Sharing out the kinetic energy in H₆⁵⁺ as a piece of the body-centred cubic lattice

Nuclei 1–6, each of charge 1, are fixed at (0,1,0), (1,0,1), (1,2,1), (2,1,0), (3,2,1) and (4,1,0), in units of 1.5/√3. An electron in ℝ³, at distances r₁, …, r₆ from them, has H = −½Δ − 1/r₁ − … − 1/r₆ in atomic units. How well do fragments of fewer than 6 nuclei bound its ground energy E from below?

Bounds are rounded outwards (lower ones down, upper ones up). Gaps, and the percentages of them closed, come from the printed bounds.

The point group is C₁, and no two sites are equivalent. The distances are
site | to 1 | to 2 | to 3 | to 4 | to 5 | to 6
1 | 0 | 1.5 | 1.5 | 1.73 | 2.87 | 3.46
2 | 1.5 | 0 | 1.73 | 1.5 | 2.45 | 2.87
3 | 1.5 | 1.73 | 0 | 1.5 | 1.73 | 2.87
4 | 1.73 | 1.5 | 1.5 | 0 | 1.5 | 1.73
5 | 2.87 | 2.45 | 1.73 | 1.5 | 0 | 1.5
6 | 3.46 | 2.87 | 2.87 | 1.73 | 1.5 | 0

If H is an average of Hamiltonians with charges on fewer sites, E is at least the average of their ground energies, since H's ground state is a trial state for each of these fragments. Single atoms do best with charge 6 each and the weights 1/6, 1/6, 1/6, 1/6, 1/6 and 1/6, which gives E ≥ −18. For more sites, a search with linear programs picks weights, and charges in steps of 0.5. Beyond pairs it skips some sets of sites, favouring the most spread out. Pairs are certified in spheroidal coordinates, larger fragments by Birman–Schwinger.

With nearest-neighbour pairs:
−½Δ − 3/r₁ − 3/r₃ (sites 1.5 apart) ≥ −6.806, weight 1/3
−½Δ − 3/r₂ − 3/r₄ (sites 1.5 apart) ≥ −6.806, weight 1/3
−½Δ − 3/r₅ − 3/r₆ (sites 1.5 apart) ≥ −6.806, weight 1/3
The charges add up: (1/3)(3) = 1 on {1}; (1/3)(3) = 1 on {2}; (1/3)(3) = 1 on {3}; (1/3)(3) = 1 on {4}; (1/3)(3) = 1 on {5}; (1/3)(3) = 1 on {6}. So E ≥ −(1/3)(6.806) − (1/3)(6.806) − (1/3)(6.806) ≥ −6.806.

With all pairs:
−½Δ − 3/r₁ − 3/r₄ (sites 1.73 apart) ≥ −6.425, weight 1/3
−½Δ − 3/r₂ − 3/r₅ (sites 2.45 apart) ≥ −5.764, weight 1/3
−½Δ − 3/r₃ − 3/r₆ (sites 2.87 apart) ≥ −5.559, weight 1/3
The charges add up: (1/3)(3) = 1 on {1}; (1/3)(3) = 1 on {2}; (1/3)(3) = 1 on {3}; (1/3)(3) = 1 on {4}; (1/3)(3) = 1 on {5}; (1/3)(3) = 1 on {6}. So E ≥ −(1/3)(6.425) − (1/3)(5.764) − (1/3)(5.559) ≥ −5.916.

With triples:
−½Δ − 2/r₁ − 2/r₄ − 2/r₅ (sites 1.73, 2.87, 1.5 apart) ≥ −4.665, weight 1/2
−½Δ − 2/r₂ − 2/r₃ − 2/r₆ (sites 1.73, 2.87, 2.87 apart) ≥ −4.129, weight 1/2
The charges add up: (1/2)(2) = 1 on {1}; (1/2)(2) = 1 on {2}; (1/2)(2) = 1 on {3}; (1/2)(2) = 1 on {4}; (1/2)(2) = 1 on {5}; (1/2)(2) = 1 on {6}. So E ≥ −(1/2)(4.665) − (1/2)(4.129) ≥ −4.397.

With quadruples:
−½Δ − 1.5/r₁ − 1.5/r₂ − 1.5/r₄ − 1.5/r₆ (sites 1.5, 1.73, 3.46, 1.5, 2.87, 1.73 apart) ≥ −4.111, weight 7/39
−½Δ − 1.5/r₁ − 1.5/r₃ − 1.5/r₄ − 1.5/r₆ (sites 1.5, 1.73, 3.46, 1.5, 2.87, 1.73 apart) ≥ −4.111, weight 11/39
−½Δ − 2/r₁ − 2/r₄ − 2/r₅ (sites 1.73, 2.87, 1.5 apart) ≥ −4.665, weight 2/13
−½Δ − 1.5/r₂ − 1.5/r₃ − 1.5/r₅ − 1/r₆ (sites 1.73, 2.45, 2.87, 1.73, 2.87, 1.5 apart) ≥ −3.538, weight 1/13
−½Δ − 2/r₂ − 1.5/r₃ − 1.5/r₅ − 1.5/r₆ ≥ −4.253, weight 1/13
−½Δ − 2/r₂ − 1.5/r₃ − 2/r₅ − 0.5/r₆ ≥ −4.236, weight 3/13
The charges add up: (7/39)(1.5) + (11/39)(1.5) + (2/13)(2) = 1 on {1}; (7/39)(1.5) + (1/13)(1.5) + (1/13)(2) + (3/13)(2) = 1 on {2}; (11/39)(1.5) + (1/13)(1.5) + (1/13)(1.5) + (3/13)(1.5) = 1 on {3}; (7/39)(1.5) + (11/39)(1.5) + (2/13)(2) = 1 on {4}; (2/13)(2) + (1/13)(1.5) + (1/13)(1.5) + (3/13)(2) = 1 on {5}; (7/39)(1.5) + (11/39)(1.5) + (1/13)(1) + (1/13)(1.5) + (3/13)(0.5) = 1 on {6}. So E ≥ −(7/39)(4.111) − (11/39)(4.111) − (2/13)(4.665) − (1/13)(3.538) − (1/13)(4.253) − (3/13)(4.236) ≥ −4.192.

All 6 nuclei together, with 8 Sturmian shells each, give −3.764 ≤ E ≤ −3.751 in 2.5 s. Gaps are measured from −3.751.
fragments | site sets tried | lower | gap/(−E) | previous gap closed | added time
atoms | 6 | −18 | 380% | – | –
nearest-neighbour pairs | 6 | −6.806 | 81% | 79% | 0.1 s
all pairs | 15 | −5.916 | 58% | 29% | 0.4 s
triples | 10 | −4.397 | 17% | 70% | 13 s
quadruples | 7 | −4.192 | 12% | 32% | 28 s

By weight, the chosen pairs are 2.35 apart, against 2.03 over all 15 pairs. Searching again without one pair takes −5.916 to −5.975 for {1,4}, −5.975 for {2,5} and −5.975 for {3,6}. The pair bound lets each fragment choose its own state, with these uncertified moments:
state | ⟨−½Δ⟩ | ⟨1/r⟩ at 1 | ⟨1/r⟩ at 2 | ⟨1/r⟩ at 3 | ⟨1/r⟩ at 4 | ⟨1/r⟩ at 5 | ⟨1/r⟩ at 6
{1,4}, charges 3, 3 | 4.00 | 1.74 | – | – | 1.74 | – | –
{2,5}, charges 3, 3 | 4.32 | – | 1.68 | – | – | 1.68 | –
{3,6}, charges 3, 3 | 4.42 | – | – | 1.66 | – | – | 1.66
all 6 | 0.91 | 0.696 | 0.778 | 0.890 | 1.10 | 0.705 | 0.498
On average they pay 4.25 of kinetic energy for 10.2 of attraction, where the real state pays 0.91 for 4.7.

The nuclei repel by at least 8.050, so the −6.806 from nearest-neighbour pairs, unlike the atoms' bound, puts this geometry above −0.5, the energy of hydrogen and 5 distant bare nuclei.